The lowest band of a two-dimensional electron in a reversing magnetic field

H = −∂²/∂x² + (−i∂/∂y − A(x))² + V(x) acts in the continuum plane. The field B = A′ is 1 for x < 0, −0.5 for 0 < x < 2 and 1 for x > 2, and A(0) = 0. V is −0.5 for 0 < x < 2, and otherwise 0. Enclose E, the bottom of the spectrum.

Bounds are rounded outwards (lower ones down, upper ones up), and the least values of G and the parabolas' minima are rounded down. Gaps come from the printed numbers.

Here A = x, −½x and x − 3 in turn. For ψ = e^(iky)f(x), the potential for f is (A − k)² + V, with lowest level E(k). The commutator of the two velocities gives H ≥ B + V ≥ −1. Keeping some kinetic energy, H ≥ −0.96∂²/∂x² + 0.2B + V, a potential with steps 0.2, −0.6 and 0.2 whose spectrum starts above −0.132.

From above, take f = 8 + 2x − x² on −2 < x < 4, and 0 elsewhere.
x | ∫f² | ∫f′² | ∫Af² | ∫A²f²
−2 to 0 | 272/5 | 104/3 | −464/15 | 2816/105
0 to 2 | 752/5 | 8/3 | −376/5 | 1728/35
2 to 4 | 272/5 | 104/3 | −352/15 | 2032/105
The best k is ⟨A⟩ ≈ −0.5000, with energy 0.2778 + 0.3686 − 0.2500 − 0.2901 (the last from V), so E ≤ 0.107.

At k = −0.5, for any continuous F, expanding ∫(f′ + Ff)² ≥ 0 bounds E(k) by the least of G = F′ − F² + (A + 0.5)² + V.
x | F | G | least
below −1 | −0.24 + 0.7x | 0.8924 + 1.336x + 0.51x² | 0.017
−1 to −0.75 | −0.3 + 0.64x | 0.8 + 1.384x + 0.5904x² | 0.006
−0.75 to −0.5 | −0.36 + 0.56x | 0.6804 + 1.4032x + 0.6864x² | 0.014
−0.5 to −0.25 | −0.44 + 0.4x | 0.4564 + 1.352x + 0.84x² | −0.010
−0.25 to 0 | −0.48 + 0.24x | 0.2596 + 1.2304x + 0.9424x² | 0.010
0 to 0.25 | −0.48 + 0.48x | −0.0004 − 0.0392x + 0.0196x² | −0.009
0.25 to 0.5 | −0.48 + 0.48x | −0.0004 − 0.0392x + 0.0196x² | −0.016
0.5 to 0.75 | −0.48 + 0.48x | −0.0004 − 0.0392x + 0.0196x² | −0.019
0.75 to 1 | −0.48 + 0.48x | −0.0004 − 0.0392x + 0.0196x² | −0.020
1 to 1.25 | −0.48 + 0.48x | −0.0004 − 0.0392x + 0.0196x² | −0.020
1.25 to 1.5 | −0.48 + 0.48x | −0.0004 − 0.0392x + 0.0196x² | −0.019
1.5 to 1.75 | −0.48 + 0.48x | −0.0004 − 0.0392x + 0.0196x² | −0.016
1.75 to 2 | −0.48 + 0.48x | −0.0004 − 0.0392x + 0.0196x² | −0.009
2 to 2.25 | 0.08 + 0.2x | 6.4436 − 5.032x + 0.96x² | −0.019
2.25 to 2.5 | −0.37 + 0.4x | 6.5131 − 4.704x + 0.84x² | 0.003
2.5 to 2.75 | −0.57 + 0.48x | 6.4051 − 4.4528x + 0.7696x² | −0.020
2.75 to 3 | −0.68 + 0.52x | 6.3076 − 4.2928x + 0.7296x² | −0.007
above 3 | −1.52 + 0.8x | 4.7396 − 2.568x + 0.36x² | 0.160
So E(−0.5) ≥ −0.020, against an uncertified estimate of 0.020.

Outside −3.5 ≤ k ≤ 2.5, |A − k| ≥ 2.5 for 0 ≤ x ≤ 2. Any zero of A − k then has 2.5 magnetic lengths of uniform field on each side. Cut out with Neumann ends, that oscillator starts above 0.98|B|, and the potential is higher everywhere else, so E(k) ≥ 0.98. In between, E(k) − k² is a minimum of functions linear in k, so it's concave and lies above its chords. Fine step potentials bound E(k) at each node:
k | E(k) ≥ | parabola below E back to the last node (rounded) | its minimum
−3.5 | 0.999 | – | –
−1.6 | 0.900 | k² + 5.0479k + 6.4166 | 0.046 at −2.52
−0.6 | 0.028 | k² + 1.3280k + 0.4648 | 0.023 at −0.66
−0.5 | 0.019 | k² + 1.0100k + 0.2740 | 0.018 at −0.51
0 | 0.236 | k² + 0.9340k + 0.2360 | 0.017 at −0.47
1.1 | 0.994 | k² − 0.4109k + 0.2360 | 0.193 at 0.21
2.5 | 0.999 | k² − 3.5964k + 3.7401 | 0.506 at 1.80
The weakest stretch, −0.5 to 0, gives E ≥ 0.017.

Finite elements at k = −0.5 give E ≤ 0.019893. Adding nodes where the bound is weakest, with each E(k) bounded to five places:
nodes | weakest k | lower | gap/max abs(B) | seconds
2 | −0.50 | −8.1 | 8.1 | 1
4 | 1.10 | −0.97 | 0.99 | 2
7 | −0.47 | 0.0187 | 0.0012 | 3
10 | −0.50 | 0.019858 | 3.5e-5 | 3
With 10 nodes, the parabolas stay above the unrounded upper bound outside [−0.52, −0.48], so any minimizing k lies there.

At k = −0.5, ⟨x⟩ ≈ 1.00, ⟨(A − k)²⟩ ≈ 0.112 and E″ ≈ 1.7, and the regions hold 0.16125, 0.67750 and 0.16125 of the state (uncertified). The band dips at least 0.980 below the bulk Landau level 1.